Moment bounds for a ligand-centred triangle of three spin-1 ions, with an extra electron

The cluster has eight orbitals and 11 electrons, with model parameters in eV:
- ions A, B and C: orbitals d₁ and d₂ at ε = −1.4; U = 4, J = 0.8
- ligand L: orbitals x and y at ε = −6; U = 4, J = 1.2
Each atom has Σ εᵢnᵢ + U Σ nᵢ↑nᵢ↓, plus Kanamori's (U − 5J/2)nᵢnⱼ − 2J Sᵢ·Sⱼ + J(c†ᵢ↑c†ᵢ↓cⱼ↓cⱼ↑ + h.c.) for each pair of its orbitals. The hopping −t Σσ (c†ᵢσ cⱼσ + h.c.) has t = 0.8 for A(d₁)–L(x); t = −0.4 for B(d₁)–L(x) and C(d₁)–L(x); t = 0.69 for B(d₁)–L(y); t = −0.69 for C(d₁)–L(y).

E(S) is this finite model's lowest energy with total spin S, measured from −10.6 eV, the rounded minimum without hopping. Do high-degree operators on single atoms or bilinears between atoms give the better lower bound?

Bounds are rounded outwards (lower ones down, upper ones up). Gaps and percentages come from the printed numbers.

Writing n(s) for n electrons with spin s, the interacting atoms have these lowest energies at and near their fillings:
- A, B and C: 1(1/2) at −1.4; 2(0) at 0.4; 2(1) at −1.2; 3(1/2) at 3.8; 4(0) at 10.4
- L: 2(0) at −9.2; 2(1) at −11.6; 3(1/2) at −12; 4(0) at −12

Without hopping, a lowest state has 2(1) on A, 2(1) on B, 3(1/2) on C and 4(0) on L, at −1.2 − 1.2 + 3.8 − 12. With it, numerical eigenvectors give E(1/2) ≤ −0.3479, E(3/2) ≤ −0.3471 and E(5/2) ≤ −0.3683. For certified lower bounds we minimize ⟨H⟩ over symmetric moments that make ⟨X†Y⟩ positive semidefinite for X and Y in one list for the whole cluster, in a state annihilated by Σnᵢ − 11, by the total Sᶻ − S and S⁺, and by operators that lead to an impossible sector. The list always has 1, c, c† and the bilinears within each atom.

One route adds the bilinears between atoms, which gives the D, Q and G conditions. The other makes each interacting atom's density matrix positive, and adds the spin-½ parts of its cubic operators c†cc and quintic ones c†c†ccc, with adjoints, in which just one orbital, a hopping one, appears an odd number of times. For example, with A's orbitals numbered in order, the commutator of c₁↑ with that atom's energy is −1.4c₁↑ + 4n₁↓c₁↑ + 1.6n₂↑c₁↑ + 2.4n₂↓c₁↑ − 0.8S⁻₂c₁↓ + 0.8c†₁↓c₂↓c₂↑. Spin dressing adds Sᶻc↑ + S⁻c↓, with an ion's spin and another atom's hopping electron.

constraints | moments for each S | seconds | E(1/2) ≥ | E(3/2) ≥ | E(5/2) ≥ | gap/|E(1/2)|
atomic density matrices | 286, 286, 286 | 0.6 | −0.574 | −0.554 | −0.3689 | 65%
those + cubic | 718, 718, 718 | 3.4 | −0.4280 | −0.4169 | −0.3685 | 23%
those + cubic + quintic | 1726, 1726, 1726 | 32 | −0.4177 | −0.4046 | −0.3685 | 20%
DQG | 822, 822, 822 | 6.5 | −0.831 | −0.824 | −0.3684 | 139%
DQG + atomic density matrices | 844, 844, 844 | 14 | −0.4065 | −0.3813 | −0.3684 | 17%
both routes | 2140, 2140, 2140 | 96 | −0.3976 | −0.3745 | −0.3684 | 14%
both + spin dressing | 2941, 2941, 2941 | 214 | −0.3752 | −0.3678 | −0.3684 | 7.8%

For the doublet, which hopping takes down to −0.348 eV, DQG leaves 6.9 times the gap that the atomic route does. The trial states put the doublet 20.4 meV above the sextet, but the best bracket on E(1/2) is 27.3 meV wide, so the table doesn't prove that order. These are some uncertified optimal moments for S = 1/2, each rounded on its own, where a hop is Σσ (c†c + h.c.).

mean of | first row | with cubic | DQG | last row | trial state, symmetrized
electrons in A(d₁) | 1.000 | 1.252 | 1.170 | 1.088 | 1.025
electrons in A(d₂) | 1.368 | 1.109 | 1.181 | 1.268 | 1.000
electrons in B(d₁) | 1.000 | 1.252 | 1.170 | 1.087 | 1.020
electrons in B(d₂) | 1.368 | 1.109 | 1.181 | 1.270 | 1.360
electrons in C(d₁) | 1.000 | 1.252 | 1.170 | 1.087 | 1.017
electrons in C(d₂) | 1.379 | 1.109 | 1.181 | 1.270 | 1.640
electrons in L(x) | 1.942 | 1.958 | 1.973 | 1.965 | 1.966
electrons in L(y) | 1.943 | 1.959 | 1.974 | 1.965 | 1.971
spin squared on A | 1.540 | 1.548 | 1.510 | 1.553 | 1.968
spin squared on B | 1.540 | 1.549 | 1.510 | 1.552 | 1.525
spin squared on C | 1.526 | 1.549 | 1.510 | 1.552 | 1.181
hop A(d₁)–L(x) | 0.482 | 0.352 | 0.254 | 0.310 | 0.310
hop B(d₁)–L(x) | −0.244 | −0.176 | −0.127 | −0.155 | −0.142
hop B(d₁)–L(y) | 0.411 | 0.303 | 0.218 | 0.267 | 0.247
hop C(d₁)–L(x) | −0.244 | −0.176 | −0.127 | −0.155 | −0.134
spin product of A and B | −0.648 | −0.642 | −0.636 | −0.650 | −0.814

Scaling every hopping changes the comparison as follows, leaving out S = 5/2 (within 1 meV throughout).

S | factor | E(S) ≤ | with cubic | gap | DQG | gap
1/2 | 0.25 | −0.0219 | −0.0272 | 24% | −0.552 | 2421%
1/2 | 0.5 | −0.0876 | −0.1084 | 24% | −0.607 | 593%
1/2 | 2 | −1.3577 | −1.642 | 21% | −1.740 | 28%
1/2 | 4 | −5.5571 | −6.145 | 11% | −5.756 | 3.6%
3/2 | 0.25 | −0.0219 | −0.0264 | 21% | −0.552 | 2421%
3/2 | 0.5 | −0.0875 | −0.1053 | 20% | −0.606 | 593%
3/2 | 2 | −1.3577 | −1.620 | 19% | −1.686 | 24%
3/2 | 4 | −5.0727 | −5.644 | 11% | −5.1317 | 1.2%